Moment hierarchy for the transverse-field Ising ferromagnet on the stacked dice lattice, J = (−1, −1, −1), h = 2.5

Spins 1/2 with Pauli matrices X, Y, Z sit on the infinite stacked dice lattice (identical layers directly above each other). Its 3D cell has three sites (A, B1, B2), and B1(1,0,0) is B1 shifted by (1,0,0) cells. Each cell's nine bonds form three symmetry classes:
class 1, J₁ = −1: A–B1, A–B1(1,0,0), A–B1(0,1,0), A–B2, A–B2(−1,0,0), A–B2(0,−1,0) (in a layer, making sheets)
class 2, J₂ = −1: B1–B1(0,0,1), B2–B2(0,0,1) (between layers, making chains)
class 3, J₃ = −1: A–A(0,0,1) (between layers, making chains)
H = Σ J ZᵢZⱼ − h Σ Xᵢ counts each bond once, with h = 2.5. Bound the ground-state energy per site, e.

Bounds and proved ranges are rounded outwards (lower ends down, upper ends up). Gaps and percentages come from the printed numbers.

Let z₁, z₂, z₃ be the means of ⟨ZZ⟩ over each class and x(A), x(B) those of ⟨X⟩ over each letter's sites. Then e = −2z₁ − (2/3)z₂ − (1/3)z₃ − (5/6)x(A) − (5/3)x(B). Squares give a first bound. Products are symmetrized, so that anticommuting strings cancel, and a string outside H is bounded by ±1.
Call A site 0 and B1, B2, B1(1,0,0), B1(0,1,0), B2(−1,0,0), B2(0,−1,0), A(0,0,1), A(0,0,−1) sites 1 to 8, with T₁ = Z₀Z₁+Z₀Z₂+Z₀Z₃+Z₀Z₄+Z₀Z₅+Z₀Z₆, T₂ = Z₀Z₇+Z₀Z₈ and T₃ = X₀. For V = −1.6 + 0.1 T₁ + 0.2 T₂ + T₃,
  0 ≤ V² = 2.56 − 0.32 T₁ − 0.64 T₂ − 3.2 T₃ + 0.01 T₁² + 0.04 T₁T₂ + 0.2 T₁T₃ + 0.04 T₂² + 0.4 T₂T₃ + T₃².
On average T₁ = 6z₁, T₂ = 2z₃, T₃ = x(A), T₁² ≤ 36, T₁T₂ ≤ 12, T₁T₃ = 0, T₂² ≤ 4, T₂T₃ = 0 and T₃² = 1, so −1.92 z₁ − 1.28 z₃ − 3.2 x(A) ≥ −4.56.
Call B1 site 0 and A, A(−1,0,0), A(0,−1,0), B1(0,0,1), B1(0,0,−1) sites 1 to 5, with T₁ = Z₀Z₁+Z₀Z₂+Z₀Z₃, T₂ = Z₀Z₄+Z₀Z₅ and T₃ = X₀. For V = −1.6 + 0.3 T₁ + 0.2 T₂ + T₃,
  0 ≤ V² = 2.56 − 0.96 T₁ − 0.64 T₂ − 3.2 T₃ + 0.09 T₁² + 0.12 T₁T₂ + 0.6 T₁T₃ + 0.04 T₂² + 0.4 T₂T₃ + T₃².
On average T₁ = 3z₁, T₂ = 2z₂, T₃ = x(B), T₁² ≤ 9, T₁T₂ ≤ 6, T₁T₃ = 0, T₂² ≤ 4, T₂T₃ = 0 and T₃² = 1, so −2.88 z₁ − 1.28 z₂ − 3.2 x(B) ≥ −5.25.
Multiplying by 25/96 and 25/48 and adding gives e ≥ −3.9219.

Any state bounds e from above. These repeat a unit along the given cell vectors, perhaps with commuting or disjoint gates on top, so that interval arithmetic can evaluate them on the infinite lattice.
optimized unit | repeated by | e ≤
three unentangled spins | (1,0,0) (0,1,0) (0,0,1) | −3.5413
three spins with 9 commuting gates exp(−iθSᶻSᶻ), one a bond, in local axes | (1,0,0) (0,1,0) (0,0,1) | −3.5458
one 15-site cluster | (1,0,0) (1,−2,1) (0,1,2) | −3.5437
one 15-site cluster joined by three 4-site and one 3-site gate | (1,0,1) (1,−1,−2) (0,1,−2) | −3.5449

The matrix ⟨P†Q⟩ over any list of operators is positive semidefinite in every state. A ground state averaged over symmetries keeps its energy, so entries can be equated under translations and 24 point operations, and many vanish or coincide by spin symmetries and time reversal. Optimizing over the remaining entries, or moments, is a semidefinite program, whose dual certificate is verified in interval arithmetic. Lists are centred on A and B1, with 1 included, and reach is the sum of an operator's sites' distances from the centre, in bonds. For example, with A, B1, A(0,0,1), B2 as sites 0 to 3, the matrix's real part includes
P \ Q | Z₀ | Z₁ | Z₂ | Z₃ | iY₀
Z₀ | 1 | z₁ | z₃ | z₁ | x(A)
Z₁ | z₁ | 1 | ⟨Z₁Z₂⟩ | ⟨Z₁Z₃⟩ | 0
Z₂ | z₃ | ⟨Z₁Z₂⟩ | 1 | ⟨Z₁Z₂⟩ | 0
Z₃ | z₁ | ⟨Z₁Z₃⟩ | ⟨Z₁Z₂⟩ | 1 | 0
iY₀ | x(A) | 0 | 0 | 0 | 1

rung | operators added (how many at each centre) | moments | e ≥ | relative gap to −3.5458 | uncertified z₁, z₂, z₃, x(A), x(B) | seconds
1 | X, Y, Z to reach 1 (27+18); H's own bond strings to reach 1 (8+5) | 42 | −3.6169 | 2.0% | 0.80, 0.77, 0.85, 0.41, 0.52 | <0.1
2 | X, Y, Z to reach 3 (219+201); H's own bond strings to reach 5 (132+123) | 647 | −3.5696 | 0.67% | 0.82, 0.77, 0.88, 0.36, 0.50 | 2
3 | other Pauli strings on bonds to reach 1 (64+40) | 1191 | −3.5508 | 0.14% | 0.82, 0.77, 0.88, 0.35, 0.49 | 3
4 | X, Y, Z to reach 4 (441+423); other Pauli strings on bonds to reach 3 (368+272) | 3292 | −3.5474 | 0.045% | 0.82, 0.77, 0.88, 0.34, 0.49 | 38

Starting from rung 3's −3.5508, each group of operators is either dropped or extended by one shell, and the extensions' gains were used to choose rung 4:
operators | e ≥ if dropped | next reach (how many) | moments | e ≥ if extended
X, Y, Z | −3.5693 | 4 (441+423) | 1801 | −3.5499
H's own bond strings | −3.5511 | 7 (308+284) | 1802 | −3.5508
other Pauli strings on bonds | −3.5696 | 3 (368+272) | 2568 | −3.5478
Dropping other Pauli strings on bonds costs most, 0.0188 or 376% of that rung's gap. Of the extensions that were run, that of other Pauli strings on bonds gains most, 0.003 or 60% of that rung's gap.

Rung 4 raises the −3.9219 worked out above to −3.5474, with a separate certificate that isn't printed. So −3.5474 ≤ e ≤ −3.5458. Quantum Monte Carlo on 1080 sites at temperature 1/10 gives an uncertified −3.5454 ± 0.0007, which is 0.0004 above the upper bound, but within its error of it. Minimizing and maximizing a mean under rung 3 and e ≤ −3.5458 bounds it too.
symmetry-averaged mean | rung 4, uncertified | best trial state | proved range
z₁ | 0.823 | 0.824 | 0.783 to 0.854
z₂ | 0.768 | 0.769 | 0.718 to 0.813
z₃ | 0.884 | 0.886 | not run
x(A) | 0.340 | 0.337 | not run
x(B) | 0.487 | 0.485 | 0.438 to 0.540
ZZ on A–B1(0,0,1) (2 steps) | 0.820 | not run | 0.779 to 0.853
ZZ on A–A(1,0,0) (2 steps) | 0.883 | not run | 0.832 to 0.920
ZZ on A–B1(1,1,0) (3 steps) | 0.819 | not run | 0.775 to 0.853
ZZ on A–A(1,0,1) (3 steps) | 0.883 | not run | not run
ZZ on A–B1(1,1,1) (4 steps) | 0.819 | not run | not run

At other values of h, rung 3 and a state with commuting gates, its repeating unit and angles chosen afresh for each row, give these bounds, beside some of the rung's uncertified means:
h | e ≥ | e ≤ | relative gap | x(A) | x(B) | ZZ on A–B1(0,0,1)
1 | −3.0877 | −3.0874 | 0.0097% | 0.13 | 0.20 | 0.97
1.5 | −3.1975 | −3.1967 | 0.025% | 0.20 | 0.30 | 0.94
2 | −3.3520 | −3.3495 | 0.075% | 0.27 | 0.40 | 0.88
3 | −3.7939 | −3.7853 | 0.23% | 0.43 | 0.58 | 0.73
3.5 | −4.0809 | −4.0678 | 0.32% | 0.52 | 0.67 | 0.63
4.5 | −4.7856 | −4.7622 | 0.49% | 0.72 | 0.83 | 0.38